Energy bounds for the spin-1 Heisenberg chain with Thue–Morse bonds

An infinite chain has spins Sₙ of length 1 (ħ = 1). A bond of type A adds 0.5 Sₙ·Sₙ₊₁ to H, and one of type B adds Sₙ·Sₙ₊₁. The letters are those of the infinite word that A → AB, B → BA generates. Bound the ground-state energy per site, e.

Bounds are rounded outwards (lower ones down, upper ones up). Gaps come from the printed bounds.

The word begins ABBABAABBAABABBABAABABBA. The letter counts transform by [[1, 1], [1, 1]], with leading eigenvalue 2, so A and B have frequencies 1/2 and 1/2. Counting longer words in the substituted ones gives theirs likewise. Share each term equally among the windows of three spins that hold it. H is the sum of the windows' operators, so e is at least the mean of their lowest levels.

bonds | frequency | operator | lowest level
AA | 1/6 | 0.25 S₁·S₂ + 0.25 S₂·S₃ | −0.75
AB | 1/3 | 0.25 S₁·S₂ + 0.5 S₂·S₃ | −(2 + √7)/4 ≈ −1.1614
BA | 1/3 | 0.5 S₁·S₂ + 0.25 S₂·S₃ | −(2 + √7)/4 ≈ −1.1614
BB | 1/6 | 0.5 S₁·S₂ + 0.5 S₂·S₃ | −1.5

So e ≥ −1.1493.

On four spins equal shares give −1.1789. Shares may depend on the word, if they still add up along the chain. These optimized and rounded ones do better:

bonds | frequency | operator | lowest level
AAB | 1/6 | 0.05 S₁·S₂ + 0.3 S₂·S₃ + 0.25 S₃·S₄ | −0.9
ABA | 1/6 | 0.15 S₁·S₂ + 0.5 S₂·S₃ + 0.15 S₃·S₄ | −1.2214
ABB | 1/6 | 0.15 S₁·S₂ + 0.45 S₂·S₃ + 0.3 S₃·S₄ | −1.35
BAA | 1/6 | 0.25 S₁·S₂ + 0.3 S₂·S₃ + 0.05 S₃·S₄ | −0.9
BAB | 1/6 | 0.25 S₁·S₂ + 0.2 S₂·S₃ + 0.25 S₃·S₄ | −1.1077
BBA | 1/6 | 0.3 S₁·S₂ + 0.45 S₂·S₃ + 0.15 S₃·S₄ | −1.35

So e ≥ −1.1382.

On five spins equal shares give −1.1148. These optimized and rounded ones do better:

bonds | frequency | operator | lowest level
AABA | 1/12 | 0.1 S₁·S₂ + 0.3 S₂·S₃ + 0.5 S₃·S₄ + 0.1 S₄·S₅ | −1.465464
AABB | 1/12 | 0.1 S₁·S₂ + 0.3 S₂·S₃ + 0.4 S₃·S₄ + 0.2 S₄·S₅ | −1.440998
ABAA | 1/12 | 0.1 S₁·S₂ + 0.5 S₂·S₃ + 0.3 S₃·S₄ + 0.1 S₄·S₅ | −1.465464
ABAB | 1/12 | 0.1 S₁·S₂ + 0.4 S₂·S₃ + 0.1 S₃·S₄ + 0.1 S₄·S₅ | −1.075467
ABBA | 1/6 | 0.1 S₁·S₂ + 0.4 S₂·S₃ + 0.4 S₃·S₄ + 0.1 S₄·S₅ | −1.447287
BAAB | 1/6 | 0 | 0
BABA | 1/12 | 0.1 S₁·S₂ + 0.2 S₂·S₃ + 0.4 S₃·S₄ + 0.1 S₄·S₅ | −1.176356
BABB | 1/12 | 0.1 S₁·S₂ + 0.2 S₂·S₃ + 0.3 S₃·S₄ + 0.2 S₄·S₅ | −1.153150
BBAA | 1/12 | 0.2 S₁·S₂ + 0.4 S₂·S₃ + 0.3 S₃·S₄ + 0.1 S₄·S₅ | −1.440998
BBAB | 1/12 | 0.2 S₁·S₂ + 0.3 S₂·S₃ + 0.1 S₃·S₄ + 0.1 S₄·S₅ | −1.025125

So e ≥ −1.0948.

From above, cut the chain into blocks in symmetrized ground states, so that cut bonds average to zero. For example, open blocks have ground energies −1.000 for A, −2.000 for B, −3.229 for AAB, −3.000 for ABA, −3.792 for ABB and −4.175 for BAB. Optimized cuts give e ≤ −0.74999 for blocks of up to 2 spins, −0.926 for 4, −0.986 for 6, −1.000 for 8 and −1.015 for 10. With up to six, the main blocks are ABABB (50% of the spins), BAABB (25%) and ABBAB (12%). After 10 substitutions A and B become blocks of 1024 and 1024 spins that tile the chain with the frequencies of A and B. On them, matrix-product states of bond dimension 16 have energies of at most −1090.05 and −1089.47, so the mean energy over the mean length gives e ≤ −1.064.

In the optimized lower bounds below, each window may pass to the next any operator on their common spins, which can beat the shares printed above. A gap is the distance to −1.064, as a fraction of |e| ≈ 1.064.

spins | words | equal shares | gap | optimized | gap | time
3 | 4 | −1.1493 | 8.0% | −1.1493 | 8.0% | 0.2 s
4 | 6 | −1.1789 | 11% | −1.138 | 7.0% | 0.5 s
5 | 10 | −1.1148 | 4.8% | −1.092 | 2.6% | 2 s
6 | 12 | −1.125 | 5.7% | −1.091 | 2.5% | 9 s

Hence −1.091 ≤ e ≤ −1.064. The lower bound comes from the optimized windows of six spins in this table, by a separate certificate that is not printed.